A vacancy with 15 nuclei, in a field

An electron spin 1/2 has H = 400 Sᶻ + Σ A S·I (model values, MHz) with 6 × ¹⁴N (I = 1, A = 60), 6 × ¹¹B (I = 3/2, A = 50) and 3 × ¹¹B (I = 3/2, A = 4). Bound the lowest energy E at M = Sᶻ + Σ Iᶻ = −12, 0 and 14.

Bounds are rounded outwards (lower ones down, upper ones up), and the pieces' minima and the coefficients in Hψ/ψ are rounded down. Gains and percentages come from the printed bounds.

A star of bonds has no sign problem, so by Perron–Frobenius each group's total spin K is maximal in the lowest state, K = (6, 9, 9/2). Give each a piece A S·K + βSᶻ − μm, with m = Sᶻ + Kᶻ. These sum to H − μM if Σβ = 400 + 2μ, and then E ≥ μM + the sum of their minima. Their lower Breit–Rabi levels are −A/4 − μm − ½√(A²(K+½)² + 2Aβm + β²), or AK/2 ± β/2 − μm in the stretched states m = ±(K+½). With μ = 0, β = (233, 150, 17) gives E ≥ −315.071 − 318.942 − 18.558 = −652.571 at every M.

Barta's bound is E ≥ min Hψ/ψ for any ψ > 0, with the off-diagonal elements made negative. View a group as 2K qubits with n up, and take ψ = Π zⁿ. To the diagonal energy, flip-flops add −Σ|A|z(2K − n)/2 with the electron up, and −Σ|A|n/(2z) with it down.

M = −12. The basis state Sᶻ = 1/2, Kᶻ = (−6, −9, 5/2) gives E ≤ (400 − 60×6 − 50×9 + 4×5/2)/2 = −200. With μ = −13 the minima are:
  A = 60, β = 151, at m = −5/2: −15 − 32.5 − ½√(390² − 45300 + 151²) ≥ −227.501
  A = 50, β = 215, at m = −9/2: −12.5 − 58.5 − ½√(475² − 96750 + 215²) ≥ −280.225
  A = 4, β = 8, at m = −4: −1 − 52 − ½√(20² − 256 + 8²) ≥ −60.212
So E ≥ −227.501 − 280.225 − 60.212 + 156 = −411.938. With z = (0.47, 0.36, 0.022), Hψ/ψ is at least:
  electron up, Σn = 7: −545.596 + 44.1n₁ + 34n₂ + 2.044n₃, least at (0, 0, 7): −531.288
  electron down, Σn = 8: 214 − 93.83n₁ − 94.445n₂ − 92.91n₃, least at (0, 8, 0): −541.56
So E ≥ −541.56 by Barta. Diagonalizing 81 states certifies [−381.094, −381.093], with ⟨Kᶻ⟩ ≈ (−2.77, −4.78, −4.46).

M = 0. The basis state Sᶻ = −1/2, Kᶻ = (6, −1, −9/2) gives E ≤ −(400 + 60×6 − 50×1 − 4×9/2)/2 = −346. With μ = −10 the minima are:
  A = 60, β = 147, at m = 3/2: −15 + 15 − ½√(390² + 26460 + 147²) ≥ −223.702
  A = 50, β = 220, at m = 3/2: −12.5 + 15 − ½√(475² + 33000 + 220²) ≥ −274.550
  A = 4, β = 13, at m = −5 (stretched): 9 − 6.5 − 50 ≥ −47.500
So E ≥ −223.702 − 274.550 − 47.500 = −545.752. With z = (1.4, 1.4, 1), Hψ/ψ is at least:
  electron up, Σn = 19: −1366 + 72n₁ + 60n₂ + 4n₃, least at (0, 10, 9): −730
  electron down, Σn = 20: 214 − 51.429n₁ − 42.858n₂ − 4n₃, least at (12, 8, 0): −746.012
So E ≥ −746.012 by Barta. Diagonalizing 252 states certifies [−522.531, −522.530], with ⟨Kᶻ⟩ ≈ (2.18, 2.56, −4.43).

M = 14. The basis state Sᶻ = −1/2, Kᶻ = (6, 9, −1/2) gives E ≤ −(400 + 60×6 + 50×9 − 4×1/2)/2 = −604. With μ = −2 the minima are:
  A = 60, β = 213, at m = 11/2: −15 + 11 − ½√(390² + 140580 + 213²) ≥ −294.710
  A = 50, β = 128, at m = 17/2: −12.5 + 17 − ½√(475² + 108800 + 128²) ≥ −291.646
  A = 4, β = 55, at m = −1: −1 − 2 − ½√(20² − 440 + 55²) ≥ −30.318
So E ≥ −294.710 − 291.646 − 30.318 − 28 = −644.674. With z = (6.4, 7.9, 110), Hψ/ψ is at least:
  electron up, Σn = 33: −8053 + 222n₁ + 222.5n₂ + 222n₃, least at (12, 12, 9): −721
  electron down, Σn = 34: 214 − 34.688n₁ − 28.165n₂ − 2.019n₃, least at (12, 18, 4): −717.302
So E ≥ −721 by Barta. Diagonalizing 49 states certifies [−622.6753, −622.6752], with ⟨Kᶻ⟩ ≈ (5.98, 8.97, −0.47).

Each bound's distance from the upper end of E's enclosure, relative to that end's gain below the basis state. The last two bounds optimize a log ψ that is quadratic in the n's:
M | gain | pieces | Barta | quadratic, lower | quadratic, upper
−12 | 181.093 | 17% | 89% | −381.28 (0.10%) | −381.093 (<0.01%)
0 | 176.53 | 13% | 127% | −522.85 (0.18%) | −522.530 (<0.01%)
14 | 18.6752 | 118% | 526% | −632.55 (53%) | −622.6701 (0.027%)